Four bosons in a triple well, in one dimension

Four bosons (ħ = m = 1) move in the continuum on the whole line, in the potential v(x) = −6 exp(−(x + 3)²) − 7 exp(−x²) − 6 exp(−(x − 3)²). They have the softened dipolar repulsion w(r) = 2/(r² + 0.5625)^(3/2). E is the lowest level, and E′ the second level.

Bounds, including those on v, orbital energies and Onsager's cost, are rounded outwards (lower ones down, upper ones up). Gaps come from the printed numbers.

Cutting the line at ±8 with Neumann conditions can only lower E, and v ≥ −0.001 outside. With one, two, three or four particles out there, their repulsion dropped and the rest bounded as below, the energy is at least −14.083 − 0.001 = −14.084, −9.713 − 2 × 0.001 = −9.715, −5.333 − 3 × 0.001 = −5.336 or −4 × 0.001 = −0.004. So a lower bound for |x| < 8 holds on the whole line, up to −14.084.

Inside the cuts, orbitals 1 to 7 have energies of at least −5.333, −4.468, −4.467, −2.531, −1.910, −1.778, −0.652. Dropping w gives E ≥ −4 × 5.333 = −21.332.

Onsager: w is positive definite, so the four particles with countercharges 0.7, 1 and 0.7 at −3, 0 and 3 have energy ≥ 0, self-terms included. In place of their repulsion, v gains 0.7w(|x + 3|) + w(|x|) + 0.7w(|x − 3|), at a cost of ½(4 + 0.7² + 1² + 0.7²)w(0) + 1.4w(3) + 0.49w(6) ≤ 14.274. The new levels inside the cuts give E ≥ −4 × 2.071 − 14.274 = −22.558, worse than dropping w.

A preliminary trial state gives E ≤ −16.27. Bazley's inequality w ≥ P[P(w + c)⁻¹P]⁻¹P − c holds for any projection P and shift c > 0. If P keeps the orbital products with energy under the cutoff −16.27 + 6c, all others stay at or above −16.27, and a finite matrix gives the bound. Projected singly, the pairs in the orbitals (1,1,1,1), even or odd under exchange, would trade means for harmonic means:
pair | number | ⟨w⟩ | 1/⟨1/(w + 0.15)⟩ − 0.15
(1,1) even | 6 | 3.082 | 2.200
First order is about −21.332 + 6 × 3.082 ≈ −2.840. The cutoff −15.37 keeps 45 states and gives −17.019. The best trial state's main configurations in the first eight orbitals have these uncertified weights.
orbitals | energy | in that matrix's lowest state | in the best trial state
(1,1,3,3) | −2 × 5.333 − 2 × 4.467 = −19.600 | 0.4983 | 0.4595
(1,1,2,2) | −2 × 5.333 − 2 × 4.468 = −19.602 | 0.4964 | 0.4534
(1,2,2,7) | −5.333 − 2 × 4.468 − 0.652 = −14.921 | left out | 0.0146
(1,3,3,7) | −5.333 − 2 × 4.467 − 0.652 = −14.919 | left out | 0.0145
(3,3,4,4) | −2 × 4.467 − 2 × 2.531 = −13.996 | left out | 0.0102
(2,2,4,4) | −2 × 4.468 − 2 × 2.531 = −13.998 | left out | 0.0099
(1,3,3,3) | −5.333 − 3 × 4.467 = −18.734 | 0.0005 | 0.0082
all others | – | 0.0048 | 0.0297

Rayleigh–Ritz with walls at ±8 gives upper bounds, and gaps are relative to w's effect, 4.87.
c | cutoff | Neumann states | lower | upper | gap | time
0.15 | −15.37 | 45 | −17.02 | −16.17 | 17% | 30 ms
0.5 | −13.27 | 127 | −16.66 | −16.40 | 5.3% | 50 ms
1 | −10.27 | 375 | −16.537 | −16.455 | 1.7% | 0.10 s
1.5 | −7.27 | 927 | −16.498 | −16.466 | 0.66% | 0.35 s
So −16.498 ≤ E ≤ −16.466. The trial state has ⟨Σw⟩ ≈ 2.74 and largest natural occupations 2.002, 0.987, 0.951, 0.053, with 1.017, 1.966 and 1.017 particles nearest to x = −3, 0 and 3.

The same method encloses the other states.
state | bound without w (inside the cuts) | main orbitals and weight | lower | upper | minus E
second level | −20.467 | (1,2,2,2), 68% | −15.827 | −15.801 | [0.639, 0.697]
third level | −20.466 | (1,3,3,3), 67% | −15.803 | −15.775 | [0.663, 0.723]

Other repulsions give:
w | E | E′ − E
0.2/(r² + 0.5625)^(3/2) | [−19.5675, −19.5587] | [0.0275, 0.0435]
0.5/(r² + 0.5625)^(3/2) | [−18.767, −18.754] | [0.556, 0.595]
1/(r² + 0.5625)^(3/2) | [−17.971, −17.943] | [0.724, 0.813]
3/(r² + 0.5625)^(3/2) | [−15.250, −15.217] | [0.482, 0.566]